Lower bounds from smaller clusters, for charges (+2, −1, +2, −1, −1) of masses (10, 5, 1, 1, 1) in a plane

Five point charges move in a continuous plane, with H = Σ pᵢ²/2mᵢ + Σᵢ<ⱼ qᵢqⱼ/rᵢⱼ and ħ = 1. Particles 1 to 5 have charges +2, −1, +2, −1, −1 and masses 10, 5, 1, 1, 1. E is the bottom of the spectrum, at zero total momentum, with identical particles symmetric in space. Labels such as 12 name groups of particles. Bound E by splitting H.

Bounds are rounded outwards (lower ones down, upper ones up). Gaps, and percentages of them, come from the printed numbers.

If H is split into pieces, E is at least the sum of their ground energies. An attraction −g/r with kinetic energy νk²/2, where the momentum k is conjugate to the separation, has the ground energy −2g²/ν. An isolated pair has ν = 1/mᵢ + 1/mⱼ:
attracting pairs | g | ν | energy alone
12 | 2 | 0.3 | −80/3
14, 15 | 2 | 1.1 | −80/11
23 | 2 | 1.2 | −20/3
34, 35 | 2 | 2 | −4

Drop the repulsions (13, 24, 25, 45) and divide each particle's kinetic energy equally among its attractions. Rounded down, the pairs get ν₁₂ = 2/15; ν₁₄ = ν₁₅ = 8/15; ν₂₃ = 13/30; ν₃₄ = ν₃₅ = 5/6, so E ≥ −2[4/(2/15) + 2 × 4/(8/15) + 4/(13/30) + 2 × 4/(5/6)] ≥ −127.67. Better, particle 1 gives all to 12; 2 gives all to 12; 3 gives 0.6 to 23, 0.2 to 34 and 0.2 to 35; 4 gives 0.6 to 14 and 0.4 to 34; 5 gives 0.6 to 15 and 0.4 to 35. Then ν₁₂ = 0.3; ν₁₄ = ν₁₅ = ν₂₃ = ν₃₄ = ν₃₅ = 0.6, and E ≥ −2[4/0.3 + 5 × 4/0.6] ≥ −93.34.

At zero total momentum p₁ can be eliminated, and any combination Σcₙpₙ with cⱼ − cᵢ = 1 (and c₁ = 0) is conjugate to the separation of i and j. A semidefinite program picks
k₁₂ = p₂ + 0.456p₃ + 0.287p₄ + 0.287p₅, ν₁₂ = 0.291
k₁₄ = 0.041p₂ + 0.187p₃ + p₄ + 0.083p₅, ν₁₄ = 0.767
k₁₅ = 0.041p₂ + 0.187p₃ + 0.083p₄ + p₅, ν₁₅ = 0.767
k₂₃ = −0.089p₂ + 0.911p₃ + 0.166p₄ + 0.166p₅, ν₂₃ = 0.719
k₃₄ = −0.016p₂ − 0.455p₃ + 0.545p₄ − 0.07p₅, ν₃₄ = 0.937
k₃₅ = −0.016p₂ − 0.455p₃ − 0.07p₄ + 0.545p₅, ν₃₅ = 0.937
To three decimals, Σνk² is 0.3p₂² + 1.099p₃² + 1.099p₄² + 1.099p₅² + 0.2p₂·p₃ + 0.2p₂·p₄ + 0.2p₂·p₅ + 0.199p₃·p₄ + 0.199p₃·p₅ + 0.199p₄·p₅, and twice the kinetic energy is 0.3p₂² + 1.1p₃² + 1.1p₄² + 1.1p₅² + 0.2p₂·p₃ + 0.2p₂·p₄ + 0.2p₂·p₅ + 0.2p₃·p₄ + 0.2p₃·p₅ + 0.2p₄·p₅. Unrounded, the latter minus the former is positive semidefinite. So E ≥ −2[4/0.291 + 2 × 4/0.767 + 4/0.719 + 2 × 4/0.937] ≥ −76.56.

A triple can also keep part of a repulsion. Each takes a positive part of the kinetic form, which fixes its three ν (rounded here, with their shares of the isolated values; the rest of each is spent in triples that lack that pair). Its energy is at least inf (hφ)/φ for its Hamiltonian h and any φ > 0 (Barta). Here log φ is a polynomial of 255 terms in compactified distances, and Bernstein expansions verify the infimum. With optimized shares:
124 (and likewise 125): potential −0.47/r₁₂ − 1.2/r₁₄ + 1/r₂₄, with ν₁₂ = 0.06952 (23%), ν₁₄ = 0.42206 (38%), ν₂₄ = 0.31526 (26%). Its pair 14 alone would have −6.824, and the triple is above −6.900.
123: potential −1.06/r₁₂ − 2/r₂₃ + 2.08/r₁₃, with ν₁₂ = 0.1605 (54%), ν₂₃ = 0.5711 (48%), ν₁₃ = 0.2870 (26%). Its pair 23 alone would have −14.01, and the triple is above −14.237.
345: potential −0.84/r₃₄ − 0.84/r₃₅ + 1/r₄₅, with ν₃₄ = 0.6421 (32%), ν₃₅ = 0.6421 (32%), ν₄₅ = 0.0751 (3.8%). Its pair 34 alone would have −2.198, and the triple is above −2.459.
134 (and likewise 135): potential −0.8/r₁₄ − 1.16/r₃₄ + 0.96/r₁₃, with ν₁₄ = 0.5856 (53%), ν₃₄ = 0.9689 (48%), ν₁₃ = 0.1023 (9.3%). Its pair 34 alone would have −2.778, and the triple is above −3.462, by a smaller φ of 71 terms.
No attraction goes to 145, 234 or 235. So E ≥ −2 × 6.900 − 14.237 − 2.459 − 2 × 3.462 ≥ −37.42.

From above, 300 correlated Gaussians give E ≤ −33.61, in ball arithmetic. Relative to that energy:
pieces | E ≥ | gap | seconds
pairs, equal shares | −127.67 | 280% | –
pairs, tuned shares | −93.34 | 178% | –
pairs, mixed momenta | −76.56 | 128% | 0.04
triples | −37.42 | 11% | 200
Thus −37.42 ≤ E ≤ −33.61, from the row for triples. Triples close 91% of the gap that pairs leave.

The rest is uncertified. The triples' own trial energies add up to −36.39, so up to about 27% of their gap comes from bounding them, and the rest from the splitting. With the repulsions dropped, the best triples would give about −73.7. In the Gaussian state the repulsion is 6.80 (13), 5.78 (24, 25) and 2.01 (45), or 34% of the pairs' gap of 42.95. Each triple's mean in that state exceeds its bound. The last column is the loss, relative to |E|, of the best splitting without that triple and its copies.
triple | mean | excess, over all copies | loss without it
124 (×2) | −6.465 | 0.870 | 18%
123 | −13.491 | 0.746 | 21%
345 | −1.750 | 0.709 | 4.5%
134 (×2) | −2.722 | 1.480 | 17%

The relaxations' optimal ⟨1/r⟩, beside the Gaussian state's:
pairs | coupling | pairs' optimum | triples' optimum | Gaussians
12 | −2 | 27.5 | 24 | 26.3
13 | +4 | dropped | 2.0 | 1.70
14, 15 | −2 | 10.4 | 4.7 | 3.12
23 | −2 | 11.1 | 3.5 | 1.77
24, 25 | +1 | dropped | 3.2 | 2.89
34, 35 | −2 | 8.54 | 3.8 | 3.28
45 | +1 | dropped | 1.6 | 2.01